Sum-rule bounds on the π polarizability of 2-furoic acid

2-Furoic acid, C₅H₄O₃, has the SMILES OC(=O)c1ccco1, whose order numbers its heavy atoms. It is held planar, with these (y, z) in Å: O1 (1.00, 2.32), C2 (−0.24, 1.76), O3 (−1.26, 2.41), C4 (−0.16, 0.30), C5 (0.90, −0.58), C6 (0.33, −1.88), C7 (−1.03, −1.70), O8 (−1.34, −0.39), H on O1 (0.86, 3.28). The other hydrogens lie on the outer bisectors, with C–H = 1.09 Å. Ĥ is the Coulomb Hamiltonian of 10 π electrons (48 more are frozen) in 8 orbitals: π₁² π₂² π₃² π₄² π₅² of Hartree–Fock (RHF) in cc-pVDZ, and the 3 virtual π combinations closest to the STO-3G space. Its rounded integrals define a finite-basis problem, not the continuum one. Energies are in Eh, with totals counted from E(RHF) = −416.276 Eh. The Fock levels are π₁ −0.664 (44% on O8), π₂ −0.617 (43% on O1), π₃ −0.483 (49% on O3), π₄ −0.414, π₅ −0.336 (36% on C4), π₆ 0.165, π₇ 0.296 (34% on C6) and π₈ 0.378 (27% on C4). Percentages are uncertified weights of orbitals on atoms and, below, of vectors in excitations i → a of the RHF determinant (only the largest are listed).

ψ is the lowest of 1176 ¹A′ states (in Cs). An excited state n, at ω above it, has strength s = |⟨n|Z|ψ⟩|², where Z sums the electrons' coordinates. Bound α_zz = 2Σs/ω, and likewise α_yy, in atomic units, from the sums m_k = Σsωᵏ, which are expectation values in ψ, and a sharp floor under ω. Bounds are rounded outwards. Widths are taken from the printed bounds; other table entries, intermediate steps and diagnostics use unrounded values.

Z takes ψ into 1175 excited ¹A′ states, as 63% π₅ → π₆, 10% π₄ → π₇ and 5.2% π₄ → π₈. The lowest (28% π₅ → π₆) has ω ≥ Δ = 0.294. Both ψ and Δ come from an untimed diagonalization, and are then verified. The sums are m₀ = 4.37615, m₁ = 1.73057, m₂ = 0.732219 and m₃ = 0.340496. Putting every ω at Δ gives Unsöld's α_zz ≤ 2m₀/Δ = 8.7523/0.294 ≈ 29.8. The mean is a₁ = m₁/m₀ = 0.39545, so by convexity α_zz ≥ 8.7523/0.39545 ≈ 22.1. With the variance b₁² = m₂/m₀ − a₁² ≈ 0.01094, the worst case is a 2×2 matrix with elements a₁, b₁ and a* that has one level at Δ. That needs a* = 0.294 + 0.01094/(0.39545 − 0.294) ≈ 0.4018, so α_zz ≤ 8.7523/(0.39545 − 0.01094/0.4018) ≈ 23.8. From m₃ the true element is a₂ ≈ 0.6689, and 8.7523/(0.39545 − 0.01094/0.6689) ≈ 23.08 is a lower bound again. In general the sums through m_2k fix k Lanczos steps, and α_zz = 2m₀/(a₁ − b₁²/(a₂ − b₂²/…)). As the derivatives of 1/ω alternate in sign, this is too low when cut off after a_k (Gauss), and too high when closed by the a* that puts a pole at Δ (Radau):
k | a_k | b_k | a* | α_zz ≥ | ≤ | width/middle
1 | 0.3955 | 0.1046 | 0.4018 | 22.1 | 23.8 | 7.4%
2 | 0.6689 | 0.3307 | 0.7036 | 23.08 | 23.40 | 1.4%
3 | 1.117 | 0.4162 | 0.7134 | 23.258 | 23.319 | 0.26%
4 | 1.293 | 0.4574 | 0.6550 | 23.287 | 23.299 | 0.052%
5 | 1.450 | 0.7056 | 0.9199 | 23.2915 | 23.2948 | 0.014%

The 5 steps take 3 ms. At k = 2, Gauss puts the rounded strengths 3.926 at 0.360 and 0.450 at 0.704, and Radau 1.713 at 0.294, 2.605 at 0.448 and 0.058 at 1.026. The uncertified spectrum's main lines are 0.523 at 0.294 (28% π₅ → π₆), 2.15 at 0.336 (59% π₅ → π₆) and 0.519 at 0.481 (24% π₄ → π₇). Radau's pole at Δ gives 50% of its bound, but the real level only 15% of α_zz. The upper side has 32% of the unrounded slack. The oscillator strengths sum to 2m₁ = 3.46, against 10 active electrons.

Y takes ψ into 1175 excited ¹A′ states, as 24% π₄ → π₆, 22% π₅ → π₇ and 14% π₃ → π₆. The lowest (28% π₅ → π₆) has ω ≥ Δ = 0.294. Here m₀ = 5.050, so α_yy ≤ 10.10/0.294 ≈ 34.4, and then:
k | a_k | b_k | a* | α_yy ≥ | ≤ | width/middle
1 | 0.4783 | 0.09103 | 0.3390 | 21.1 | 22.3 | 5.5%
2 | 0.7371 | 0.3042 | 0.5264 | 21.62 | 21.79 | 0.78%
3 | 1.083 | 0.4186 | 0.6086 | 21.691 | 21.721 | 0.14%

By each table's last row, the difference α_zz − α_yy lies in [1.5705, 1.6038], and its sign is settled at k = 2. At a frequency ν < 0.294, 2/ω becomes 1/(ω − ν) + 1/(ω + ν). At k = 5, the ν² coefficient of α_zz lies in [183.94, 184.52], and α_zz(ν) in:
ν | k = 1 | k = 2 | k = 5
0.088 | [23.2, 25.6] | [24.49, 25.01] | [24.8187, 24.8285]
0.18 | [27.9, 34.3] | [30.4, 32.7] | [31.63, 31.75]
0.26 | [38.9, 81.9] | [47.0, 71.2] | [55.3, 59.7]

Changing C2–C4 from 1.46 Å (moving its two sides rigidly), with new orbitals:
C2–C4 | Δ | m₀ | a₁ | b₁ | α_zz at k = 1 | at k = 5
1.30 Å | 0.280 | 4.922 | 0.3731 | 0.106 | [26.3, 28.6] | [27.9723, 27.9778]
1.60 Å | 0.303 | 4.001 | 0.4145 | 0.104 | [19.3, 20.7] | [20.2280, 20.2302]
1.80 Å | 0.310 | 3.605 | 0.4376 | 0.102 | [16.4, 17.6] | [17.1750, 17.1764]

So α_zz falls at each step from 1.30 Å to 1.80 Å.